A ground-state bootstrap for a spin-½ chain with XZX, YXY and Z terms

Each site n ∈ ℤ has a spin ½, with Pauli matrices Xₙ, Yₙ, Zₙ, and

H = Σₙ [XₙZₙ₊₁Xₙ₊₂ − YₙXₙ₊₁Yₙ₊₂ − 0.5 Zₙ].

Without a trial state, bound ⟨Zₙ⟩ and the energy per site, e, in every translation-invariant ground state.

Bounds are rounded outwards (lower ones down, upper ones up). Widths and percentages come from the printed bounds.

A ground state is stationary and no local operator A can lower its energy, so ⟨[H, A]⟩ = 0 and ⟨A†[H, A]⟩ ≥ 0. Here

[H, Xₙ] = 2i(−0.5Yₙ + Yₙ₋₂Xₙ₋₁Zₙ + Xₙ₋₁YₙXₙ₊₁ + ZₙXₙ₊₁Yₙ₊₂),
[H, Yₙ] = 2i(0.5Xₙ + Xₙ₋₂Zₙ₋₁Zₙ − Xₙ₋₁XₙXₙ₊₁ − Yₙ₋₁ZₙYₙ₊₁ + ZₙZₙ₊₁Xₙ₊₂),
[H, Zₙ] = 2i(−Xₙ₋₂Zₙ₋₁Yₙ − Yₙ₋₂Xₙ₋₁Xₙ + Yₙ₋₁YₙYₙ₊₁ − XₙXₙ₊₁Yₙ₊₂ − YₙZₙ₊₁Xₙ₊₂).

A semidefinite program over locally translation-invariant density matrices on four spins gives only ⟨Zₙ⟩ ≥ −1. Each line adds one equation, or the real part of one inequality, rescaled and with its strings translated to the origin. It was picked for its gain and brevity, from up to 12 violated ones tried at that step. Its value at the previous optimum and the program's new bound follow.
- A = 2X₁Y₂ + 2Y₁X₂ + iY₁Y₂: ⟨17Z₁ − 4Z₁Z₂ − 18X₁Z₂X₃ + 10Y₁X₂Y₃ + 4X₁Z₂X₃Z₄ + 4Z₁X₂Z₃X₄⟩ ≥ 4 (was −21.00), and now ⟨Zₙ⟩ ≥ −0.711.
- A = Y₁: ⟨X₁ − 2X₁X₂X₃ + 2X₁Z₂Z₃ − 2Y₁Z₂Y₃ + 2Z₁Z₂X₃⟩ = 0 (was −1.26), and now ⟨Zₙ⟩ ≥ −0.685.
- A = X₁Y₂: ⟨X₁X₂ + Y₁Y₂ − 2X₁Z₂Z₃X₄ − 2Y₁X₂Z₃Y₄⟩ = 0 (was 0.47), and now ⟨Zₙ⟩ ≥ −0.668.
- A = Y₁Z₂: ⟨X₁Z₂ + 2Y₁Y₂ + 2Z₁X₃ + 2X₁Z₂Z₃Z₄ − 2Y₁X₂X₃Y₄ − 2Y₁Y₂Z₃X₄⟩ = 0 (was −0.50), and now ⟨Zₙ⟩ ≥ −0.665.

Starting afresh from e ≤ 1.460:
- A = 2X₁X₂ + iX₁Y₂: ⟨5Z₁ − 2Z₁Z₂ + 4X₁X₃ − 10X₁Z₂X₃ + 17Y₁X₂Y₃ − 4Y₁X₂Y₃Z₄⟩ ≥ 2 (was −20.94), and now e ≤ 0.358.
- A = Z₁ + 3Z₁Z₂: ⟨6X₁X₃ + 38X₁Z₂X₃ − 21Y₁X₂Y₃ + 6X₁Z₂X₃Z₄ − 6Y₁X₂Y₃Z₄⟩ ≤ 0 (was 25.40), and now e ≤ 0.135.
- A = 2X₁Y₂ + 2Y₁X₂ + iY₁Y₂: ⟨17Z₁ − 4Z₁Z₂ − 18X₁Z₂X₃ + 10Y₁X₂Y₃ + 4X₁Z₂X₃Z₄ + 4Z₁X₂Z₃X₄⟩ ≥ 4 (was −12.61), and now e ≤ 0.043.
No short condition was found that clearly improves ⟨Zₙ⟩ ≤ 1.

The state may be averaged over complex conjugation and over the Pauli strings that commute with H, which settles many equations. With the remaining ones that fit the window (for single strings A within it), and the inequalities of all A on k adjacent spins, the bounds are as follows. Widths are those of e, relative to the estimate |e| ≈ 1.18342 from the trial state below.

spins | k | equations | ⟨Zₙ⟩ | e | width / |e| | time
3 | 1 | 1 | −0.936 to 1 | −1.496 to 0.112 | 136% | 0.1 s
4 | 2 | 5 | −0.641 to 1 | −1.460 to −0.162 | 110% | 0.2 s
5 | 3 | 22 | −0.271 to 0.721 | −1.453 to −0.595 | 73% | 2 s
6 | 3 | 92 | −0.211 to 0.653 | −1.264 to −0.608 | 55% | 22 s

A matrix-product state of bond dimension 32 has ⟨Zₙ⟩ = 0.2648 and proves e ≤ −1.18342. On five spins:

conditions | ⟨Zₙ⟩
equations only | −0.753 to 0.753
equations, k = 1 | −0.595 to 0.753
equations, k = 2 | −0.461 to 0.753
equations, k = 3 | −0.271 to 0.721
e ≤ −1.18342 only | −0.251 to 0.672
equations, k = 3, e ≤ −1.18342 | −0.041 to 0.479

On five spins positivity alone gives e ≥ −1.453, and commutators add nothing to these digits. Without a trial state, the best bounds are −0.211 ≤ ⟨Zₙ⟩ ≤ 0.653 and −1.264 ≤ e ≤ −0.608. They come from the first table's row for six spins. The programs' certificates are not printed.